A one-dimensional mixture of four Bose gases and one Fermi gas with contact repulsion

Spinless particles fill an infinite line, with ħ = 1, total density 1 and pair potentials λc δ(x − x′). We bound the ground-state energy per particle, E, at λ = 0.05, 0.1, 1 and 2.

Species | Density | Mass | c with A | c with B | c with C | c with D | c with E
A (boson) | 0.1 | 1 | 2 | 1 | 2 | 0 | 1
B (boson) | 0.1 | 2 | 1 | 2 | 1 | 2 | 2
C (boson) | 0.4 | 2 | 2 | 1 | 8 | 6 | 0
D (boson) | 0.3 | 2 | 0 | 2 | 6 | 6 | 2
E (fermion) | 0.1 | 5 | 1 | 2 | 0 | 2 | –

Bounds on E and e(γ) are rounded outwards (lower ones down, upper ones up). Gaps come from the printed numbers.

A Lieb–Liniger gas of density n, inverse mass μ and coupling g has the energy density μn³e(γ)/2, with γ = g/(μn). Here e rises from γ at weak coupling to π²/3, and is enclosed from its integral equation, at the unrounded γ. The lowest state of any symmetry is bosonic, so this is a lower bound for any set of species that share μ and g. Split H into such pieces, where the μ's of those that hold a species add to at most its 1/mass, and the g's of those that hold a pair to at most its λc. The pieces' energies add to a lower bound. Like fermions never meet, so their coupling counts as ∞.

λ | Piece | n | μ | g | γ | e(γ) ≥ | Energy
0.05 | BCD | 0.8 | 0.081 | 0.05 | 0.772 | 0.5219 | 0.01082
0.05 | AC | 0.5 | 0.086 | 0.1 | 2.33 | 1.158 | 0.00622
0.05 | BE | 0.2 | 0.11 | 0.05 | 2.27 | 1.141 | 0.00050
0.05 | CD | 0.7 | 0.333 | 0.25 | 1.07 | 0.6741 | 0.03850
0.05 | E | 0.1 | 0.09 | ∞ | ∞ | 3.289 | 0.00015
So E ≥ 0.0561. Unused coupling: AB 0.05, AE 0.05, BD 0.05, BE 0.05, DE 0.1.
0.1 | ABE | 0.3 | 0.1 | 0.036 | 1.20 | 0.7333 | 0.00099
0.1 | BCD | 0.8 | 0.081 | 0.1 | 1.54 | 0.8797 | 0.01824
0.1 | AC | 0.5 | 0.06 | 0.164 | 5.47 | 1.842 | 0.00691
0.1 | BE | 0.2 | 0.0978 | 0.064 | 3.27 | 1.421 | 0.00056
0.1 | CD | 0.7 | 0.353 | 0.5 | 2.02 | 1.058 | 0.06405
0.1 | C | 0.4 | 0.006 | 0.036 | 15.0 | 2.571 | 0.00049
0.1 | E | 0.1 | 0.0022 | ∞ | ∞ | 3.289 | 4×10⁻⁶
So E ≥ 0.0912. Unused coupling: AB 0.064, AC 0.036, AE 0.064, BD 0.1, BE 0.1, DE 0.2.
1 | ABE | 0.3 | 0.2 | 0.77 | 12.8 | 2.477 | 0.0067
1 | BCD | 0.8 | 0.14 | 1 | 8.93 | 2.228 | 0.0799
1 | AB | 0.2 | 0.16 | 0.228 | 7.13 | 2.056 | 0.0013
1 | CD | 0.7 | 0.36 | 5 | 19.8 | 2.720 | 0.1679
1 | A | 0.1 | 0.64 | 1.002 | 15.7 | 2.596 | 0.0008
So E ≥ 0.256. Unused coupling: AB 0.002, AC 2, AE 0.23, BB 0.002, BD 1, BE 1.23, CC 2, DE 2.
2 | ABE | 0.3 | 0.2 | 1.64 | 27.3 | 2.858 | 0.0077
2 | BCD | 0.8 | 0.19 | 2 | 13.2 | 2.493 | 0.1213
2 | AB | 0.2 | 0.106 | 0.36 | 17.0 | 2.640 | 0.0011
2 | CD | 0.7 | 0.306 | 10 | 46.7 | 3.025 | 0.1587
2 | A | 0.1 | 0.694 | 2 | 28.8 | 2.878 | 0.0010
2 | C | 0.4 | 0.004 | 4 | 2500 | 3.284 | 0.0004
So E ≥ 0.290. Unused coupling: AC 4, AE 0.36, BD 2, BE 2.36, DE 4.

From above, a group of species shares one Lieb–Liniger wavefunction, with μ averaged over its particles and g over its pairs. Groups that overlap are independent, and add the mean field λc n n′ for each two of their species. Separate domains divide the line; n is then the density inside one, and its energy is weighted by its share.

λ | Group | Domain (share) | n | μ | g | γ | e(γ) ≤ | Energy
0.05 | A | 1 (0.39) | 10/39 | 1 | 0.1 | 0.390 | 0.2965 | 0.00097
0.05 | D | 1 (0.39) | 10/13 | 0.5 | 0.3 | 0.780 | 0.5265 | 0.02337
0.05 | B | 2 (0.61) | 10/61 | 0.5 | 0.1 | 1.22 | 0.7425 | 0.00050
0.05 | C | 2 (0.61) | 40/61 | 0.5 | 0.4 | 1.22 | 0.7425 | 0.03193
0.05 | E | 2 (0.61) | 10/61 | 0.2 | ∞ | ∞ | 3.290 | 0.00088
Mean field adds 0.00492, so E ≤ 0.0626.
0.1 | A | 1 (0.39) | 10/39 | 1 | 0.2 | 0.780 | 0.5265 | 0.00173
0.1 | D | 1 (0.39) | 10/13 | 0.5 | 0.6 | 1.56 | 0.8866 | 0.03935
0.1 | B | 2 (0.61) | 10/61 | 0.5 | 0.2 | 2.44 | 1.194 | 0.00080
0.1 | C | 2 (0.61) | 40/61 | 0.5 | 0.8 | 2.44 | 1.194 | 0.05134
0.1 | E | 2 (0.61) | 10/61 | 0.2 | ∞ | ∞ | 3.290 | 0.00088
Mean field adds 0.00984, so E ≤ 0.1040.
1 | A | 1 (0.4) | 0.25 | 1 | 2 | 8.00 | 2.1465 | 0.0067
1 | D | 1 (0.4) | 0.75 | 0.5 | 6 | 16.0 | 2.6086 | 0.1101
1 | BE | 2 (0.6) | 1/3 | 0.35 | ∞ | ∞ | 3.2899 | 0.0128
1 | C | 2 (0.6) | 2/3 | 0.5 | 8 | 24.0 | 2.8066 | 0.1247
Mean field adds 0.0667, so E ≤ 0.321.
2 | A | 1 (0.38) | 5/19 | 1 | 4 | 15.2 | 2.580 | 0.0089
2 | D | 1 (0.38) | 15/19 | 0.5 | 12 | 30.4 | 2.899 | 0.1355
2 | B | 2 (0.11) | 10/11 | 0.5 | 4 | 8.80 | 2.219 | 0.0458
2 | C | 3 (0.51) | 40/51 | 0.5 | 16 | 40.8 | 2.991 | 0.1840
2 | E | 3 (0.51) | 10/51 | 0.2 | ∞ | ∞ | 3.290 | 0.0013
So E ≤ 0.376.

Method | λ = 0.05 | λ = 0.1 | λ = 1 | λ = 2
E ≥, pieces of one species (0.1 s per λ) | 0.0248 | 0.0372 | 0.070 | 0.073
E ≥, pieces of up to two species (0.2 s) | 0.0538 | 0.0871 | 0.233 | 0.260
E ≥, pieces of up to three species (0.2 s) | 0.0561 | 0.0912 | 0.256 | 0.290
E ≥, pieces of up to four species (0.3 s) | 0.0561 | 0.0912 | 0.256 | 0.290
E ≥, pieces of up to five species (0.3 s) | 0.0561 | 0.0912 | 0.256 | 0.290
E ≤, all independent | 0.0749 | 0.1373 | 1.071 | 2.074
E ≤, one group | 0.8554 | 0.8554 | 0.856 | 0.856
E ≤, all apart | 0.1099 | 0.1793 | 0.558 | 0.659
E ≤, best grouping | 0.0626 | 0.1040 | 0.321 | 0.376
best gap/upper bound | 10% | 12% | 20% | 23%